The spectral gap from a supersymmetric partner

(a) On the line let W = 2x³ + x|x| + 2x and H₋ = −d²/dx² + W² − W′. Bound the gap Δ above its ground state.
(b) As in (a), with W = 2x³ + (3/2)x|x| + 2x.

Bounds are rounded outwards (lower ones down, upper ones up). Percentages come from the rounded numbers as printed.

(a) With Q = d/dx + W, H₋ = Q†Q annihilates the normalizable exp(−∫W). QQ† has the same spectrum without that zero, so Δ is the lowest level of H = QQ† = −d²/dx² + V, with V = W² + W′. V and its ground state are even, so only x > 0 is written. For x > 0, V = 4x⁶ + 4x⁵ + 9x⁴ + 4x³ + 10x² + 2x + 2.

As H = H₋ + 2W′ and
  2W′ − 4 = 12x² + 4x ≥ 0
the Bakry–Émery bound is Δ ≥ 4.

For real w(x), integrating ‖ψ′ + wψ‖² by parts gives H = A†A + U, with A = d/dx + w and U = V + w′ − w² (w(0) = 0 leaves no boundary term). As A†A ≥ 0, Δ ≥ inf U, and a number lies under U if the difference can be written with no negative term.

With w = ax, U = 4x⁶ + 4x⁵ + 9x⁴ + 4x³ + (10 − a²)x² + 2x + a + 2, and inf U is largest near a = 4.29. For w = 17x/4,
  w′ = 17/4 and w² = 289x²/16
  U = 4x⁶ + 4x⁵ + 9x⁴ + 4x³ − 129x²/16 + 2x + 25/4
  U − 25/4 = 4x⁶ + 4x⁵ + 9x⁴ + 4x³ − 129x²/16 + 2x = x²(x − 1/3)²(4x² + 20x/3 + 13) + (322/27)x(x − 2/5)² + 73x²/2160 + 62x/675 ≥ 0
so Δ ≥ 25/4 = 6.25.

With w = bx³ + ax, U = (4 − b²)x⁶ + 4x⁵ + (9 − 2ab)x⁴ + 4x³ + (−a² + 3b + 10)x² + 2x + a + 2, and inf U is largest near a = 4.45 and b = 1.30. For w = 23x³/16 + 71x/16,
  w′ = 69x²/16 + 71/16 and w² = 529x⁶/256 + 1633x⁴/128 + 5041x²/256
  U = 495x⁶/256 + 4x⁵ − 481x⁴/128 + 4x³ − 1377x²/256 + 2x + 103/16
  U − 103/16 = x(x − 3/5)²(495x³/256 + 809x²/128 + 4007x/1280 + 877/160) + 573x²/8000 + 107x/4000 ≥ 0
so Δ ≥ 103/16 > 6.437.

With w = kx³ + bx² + ax, U = (4 − k²)x⁶ + (4 − 2bk)x⁵ + (−2ak − b² + 9)x⁴ + (4 − 2ab)x³ + (−a² + 3k + 10)x² + (2b + 2)x + a + 2, and inf U is largest near a = 4.55, b = −0.552 and k = 2.00. For w = 2x³ − 3x²/5 + 91x/20,
  w′ = 6x² − 6x/5 + 91/20 and w² = 4x⁶ − 12x⁵/5 + 464x⁴/25 − 273x³/50 + 8281x²/400
  U = 32x⁵/5 − 239x⁴/25 + 473x³/50 − 1881x²/400 + 4x/5 + 131/20
  U − 327/50 = (x − 5/12)²[(32/5)x(x − 317/960)² + 594551x/144000 + 289/5400] + 43x/6480 + 551/777600 ≥ 0
so Δ ≥ 327/50 = 6.54.

No orthogonality is needed for an upper bound on the partner. The state ψ = e^(−a²x²/2) has ⟨xⁿ⁺²⟩/⟨xⁿ⟩ = (n + 1)/(2a²) and ⟨x⟩ = 1/(√π·a), and kinetic energy a²/2. So ⟨H⟩ = a²/2 + 15/(2a⁶) + 8/(√π·a⁵) + 27/(4a⁴) + 4/(√π·a³) + 5/a² + 2/(√π·a) + 2, which has a minimum near a = 2.23, and a = 9/4 gives Δ ≤ 81/32 + 10240/177147 + 8192/(59049√π) + 64/243 + 256/(729√π) + 80/81 + 8/(9√π) + 2 < 6.618.

So 6.540 ≤ Δ ≤ 6.618, a gap of 1.2% of Δ itself. Numerically (uncertified) Δ ≈ 6.5981. On the same scale the lower bounds 4.000, 6.250, 6.437 and 6.540 miss it by 39%, 5.3%, 2.4% and 0.88%, and the upper by 0.30%.

(b) For x > 0, V = 4x⁶ + 6x⁵ + 41x⁴/4 + 6x³ + 10x² + 3x + 2.

As H = H₋ + 2W′ and
  2W′ − 4 = 12x² + 6x ≥ 0
the Bakry–Émery bound is Δ ≥ 4.

With w = ax, U = 4x⁶ + 6x⁵ + 41x⁴/4 + 6x³ + (10 − a²)x² + 3x + a + 2, and inf U is largest near a = 4.69. For w = 93x/20,
  w′ = 93/20 and w² = 8649x²/400
  U = 4x⁶ + 6x⁵ + 41x⁴/4 + 6x³ − 4649x²/400 + 3x + 133/20
  U − 53/8 = x(x − 2/5)²(4x³ + 46x²/5 + 1697x/100 + 2263/125) + 291x²/2000 + 323x/3125 + 1/40 ≥ 0
so Δ ≥ 53/8 = 6.625.

With w = bx³ + ax, U = (4 − b²)x⁶ + 6x⁵ + (41/4 − 2ab)x⁴ + 6x³ + (−a² + 3b + 10)x² + 3x + a + 2, and inf U is largest near a = 4.81 and b = 1.29. For w = 7x³/5 + 24x/5,
  w′ = 21x²/5 + 24/5 and w² = 49x⁶/25 + 336x⁴/25 + 576x²/25
  U = 51x⁶/25 + 6x⁵ − 319x⁴/100 + 6x³ − 221x²/25 + 3x + 34/5
  U − 34/5 = x(x − 1/2)²(51x³/25 + 201x²/25 + 217x/50 + 33/100) + 8x(x − 3/5)² + x²/200 + 3x/80 ≥ 0
so Δ ≥ 34/5 = 6.8.

With w = kx³ + bx² + ax, U = (4 − k²)x⁶ + (6 − 2bk)x⁵ + (−2ak − b² + 41/4)x⁴ + (6 − 2ab)x³ + (−a² + 3k + 10)x² + (2b + 3)x + a + 2, and inf U is largest near a = 4.91, b = −0.640 and k = 2.00. For w = 2x³ − x²/2 + 49x/10,
  w′ = 6x² − x + 49/10 and w² = 4x⁶ − 2x⁵ + 397x⁴/20 − 49x³/10 + 2401x²/100
  U = 8x⁵ − 48x⁴/5 + 109x³/10 − 801x²/100 + 2x + 69/10
  U − 69/10 = 8x⁵ − 48x⁴/5 + 109x³/10 − 801x²/100 + 2x = x(x − 1/2)²[8(x − 1/10)² + 963/160] + (961/800)x(x − 39/62)² ≥ 0
so Δ ≥ 69/10 = 6.9.

The state ψ = e^(−a²x²/2) has ⟨xⁿ⁺²⟩/⟨xⁿ⟩ = (n + 1)/(2a²) and ⟨x⟩ = 1/(√π·a), and kinetic energy a²/2. So ⟨H⟩ = a²/2 + 15/(2a⁶) + 12/(√π·a⁵) + 123/(16a⁴) + 6/(√π·a³) + 5/a² + 3/(√π·a) + 2, which has a minimum near a = 2.31, and a = 9/4 gives Δ ≤ 81/32 + 10240/177147 + 4096/(19683√π) + 656/2187 + 128/(243√π) + 80/81 + 4/(3√π) + 2 < 7.044.

So 6.900 ≤ Δ ≤ 7.044, a gap of 2.1% of Δ itself. Numerically (uncertified) Δ ≈ 7.0163. On the same scale the lower bounds 4.000, 6.625, 6.800 and 6.900 miss it by 43%, 5.6%, 3.1% and 1.7%, and the upper by 0.39%.